The order of the low levels of Li₃⁷⁺ (equilateral triangle, R = 0.5 bohr)

Two electrons move in the continuum around fixed nuclei: Li(1), Li(2) and Li(3) form an equilateral triangle of side R, where R = 0.5. In atomic units Ĥ = h₁ + h₂ + 1/r₁₂, with h = −∇²/2 − 3/r_Li(1) − 3/r_Li(2) − 3/r_Li(3). Energies omit the nuclear repulsion, 3·9/0.5 = 54. The point group is D3h, with Li(1) at (0.29, 0, 0), Li(2) at (−0.14, 0.25, 0) and Li(3) at (−0.14, −0.25, 0). Levels are numbered 1¹A₁′, 2¹A₁′, … in each sector. How much of their order can be proved?

Bounds are rounded outwards (lower ones down, upper ones up). Gaps come from the printed numbers.

The states of h below −1.9 are counted by the eigenvalues above 1 of its Birman–Schwinger kernel. Expanding that in 1950 Sturmians, with a bound on the rest, shows that eigenvalue number 31 is at most 0.942, so there are only 30: 7×a₁′ + 6×e′ + 4×a₂″ + 3×e″ + a₂′. Gaussian orbitals |i⟩ approximate those, and 2×e′ + e″ + 2×a₁′ + a₂″ more allow for correlation. Bounds on their residuals prove h ≥ Σ eᵢ|i⟩⟨i| − 1.9(1 − P), where P projects on all 39. These are the main ones used below, with their radius about the centre of charge and their e:

orbital | √⟨r²⟩ | e
1a₁′ | 0.405 | −18.363
1e′ | 0.619 | −10.347
1a₂″ | 0.770 | −8.097
2a₁′ | 1.09 | −6.598
2e′ | 1.2 | −4.779
1e″ | 1.3 | −4.391
3e′ | 1.5 | −4.389
3a₁′ | 1.3 | −4.351
2a₂″ | 1.7 | −3.886
4a₁′ | 2.1 | −3.355

Without repulsion a configuration has its bare energy, the sum of its e. A state with an electron outside P is only known to lie above −18.363 − 1.9 = −20.263, a ceiling on every bound from these orbitals. Bazley's projection restores part of the repulsion: by Cauchy–Schwarz, 1/r₁₂ is at least the operator that is (Q r₁₂ Q)⁻¹ on a set Q of configurations and 0 elsewhere, so that replacement lowers every level. Here Q holds all 1521 products, and the true Ĥ in the same space gives upper bounds (31 s). Each gap is relative to the level's distance below the one-electron ion at −18.361.

level | leading configuration (uncertified) | its bare energy | lower | upper | gap
1¹A₁′ | (1a₁′)² over 99% | −18.363 − 18.363 = −36.726 | −34.475 | −34.327 | 0.93%
1³E′ | 1a₁′ 1e′ over 99% | −18.363 − 10.347 = −28.710 | −27.252 | −27.220 | 0.36%
1¹E′ | 1a₁′ 1e′ 98% | −18.363 − 10.347 = −28.710 | −26.703 | −26.546 | 1.9%
1³A₂″ | 1a₁′ 1a₂″ 99% | −18.363 − 8.097 = −26.460 | −25.147 | −25.123 | 0.35%
1¹A₂″ | 1a₁′ 1a₂″ 98% | −18.363 − 8.097 = −26.460 | −24.907 | −24.826 | 1.3%
1³A₁′ | 1a₁′ 2a₁′ 99% | −18.363 − 6.598 = −24.961 | −23.947 | −23.932 | 0.27%
2¹A₁′ | 1a₁′ 2a₁′ 98% | −18.363 − 6.598 = −24.961 | −23.803 | −23.741 | 1.2%
2³E′ | 1a₁′ 2e′ 93% | −18.363 − 4.779 = −23.142 | −22.225 | −22.188 | 0.97%
2¹E′ | 1a₁′ 2e′ 96% | −18.363 − 4.779 = −23.142 | −22.191 | −22.135 | 1.5%
3³E′ | 1a₁′ 3e′ 94% | −18.363 − 4.389 = −22.752 | −21.953 | −21.926 | 0.76%
3¹E′ | 1a₁′ 3e′ 96% | −18.363 − 4.389 = −22.752 | −21.906 | −21.855 | 1.5%
1³E″ | 1a₁′ 1e″ 98% | −18.363 − 4.391 = −22.754 | −21.888 | −21.856 | 0.92%
1¹E″ | 1a₁′ 1e″ 97% | −18.363 − 4.391 = −22.754 | −21.879 | −21.840 | 1.1%
2³A₁′ | 1a₁′ 3a₁′ 98% | −18.363 − 4.351 = −22.714 | −21.857 | −21.821 | 1.0%
3¹A₁′ | 1a₁′ 3a₁′ 97% | −18.363 − 4.351 = −22.714 | −21.848 | −21.805 | 1.2%
2³A₂″ | 1a₁′ 2a₂″ 97% | −18.363 − 3.886 = −22.249 | −21.547 | −21.528 | 0.60%
2¹A₂″ | 1a₁′ 2a₂″ 95% | −18.363 − 3.886 = −22.249 | −21.494 | −21.454 | 1.3%
3³A₁′ | 1a₁′ 4a₁′ 97% | −18.363 − 3.355 = −21.718 | −21.140 | −21.124 | 0.58%
4¹A₁′ | 1a₁′ 4a₁′ 95% | −18.363 − 3.355 = −21.718 | −21.100 | −21.063 | 1.4%

The same calculation puts every other level at −20.495 or above, so exactly 6·1 + 4·2 + 5·3 + 4·6 = 53 states lie lower, counting each level's spin and spatial degeneracy. The proved order is 1¹A₁′ < 1³E′ < 1¹E′ < 1³A₂″ < 1¹A₂″ < 1³A₁′ < 2¹A₁′ < {2³E′, 2¹E′} < 3³E′ < {3¹E′, 1³E″, 1¹E″, 2³A₁′, 3¹A₁′} < 2³A₂″ < 2¹A₂″ < 3³A₁′ < 4¹A₁′, with chains of overlapping enclosures in braces. Within braces, 3¹E′ and 1³E″ lie below 3¹A₁′.

Separate Temple–Lehmann bounds with correlated Gaussians narrow 1¹A₁′ to [−34.33403116, −34.33402479], 1³E′ to [−27.221989, −27.221792] and 1¹E′ to [−26.558531, −26.558080].

Where one configuration makes up at least half of both a triplet and a singlet of the same symmetry, the best of these enclosures test Hund's rule. The means are those of the pure configuration in each spin:

configuration | levels | ⟨r₁₂⟩ | ⟨1/r₁₂⟩ | singlet − triplet | lower level
1a₁′ 1e′ | 1³E′, 1¹E′ | 0.766, 0.589 | 1.51, 2.28 | [0.663261, 0.663909] | triplet
1a₁′ 1a₂″ | 1³A₂″, 1¹A₂″ | 0.855, 0.753 | 1.37, 1.73 | [0.216, 0.321] | triplet
1a₁′ 2a₁′ | 1³A₁′, 2¹A₁′ | 1.10, 1.07 | 1.05, 1.28 | [0.129, 0.206] | triplet
1a₁′ 2e′ | 2³E′, 2¹E′ | 1.20, 1.20 | 1.00, 1.08 | [−0.003, 0.090] | undecided
1a₁′ 3e′ | 3³E′, 3¹E′ | 1.44, 1.43 | 0.839, 0.929 | [0.020, 0.098] | triplet
1a₁′ 1e″ | 1³E″, 1¹E″ | 1.26, 1.26 | 0.933, 0.966 | [−0.023, 0.048] | undecided
1a₁′ 3a₁′ | 2³A₁′, 3¹A₁′ | 1.27, 1.27 | 0.927, 0.958 | [−0.027, 0.052] | undecided
1a₁′ 2a₂″ | 2³A₂″, 2¹A₂″ | 1.67, 1.66 | 0.741, 0.824 | [0.034, 0.093] | triplet
1a₁′ 4a₁′ | 3³A₁′, 4¹A₁′ | 2.05, 2.04 | 0.608, 0.675 | [0.024, 0.077] | triplet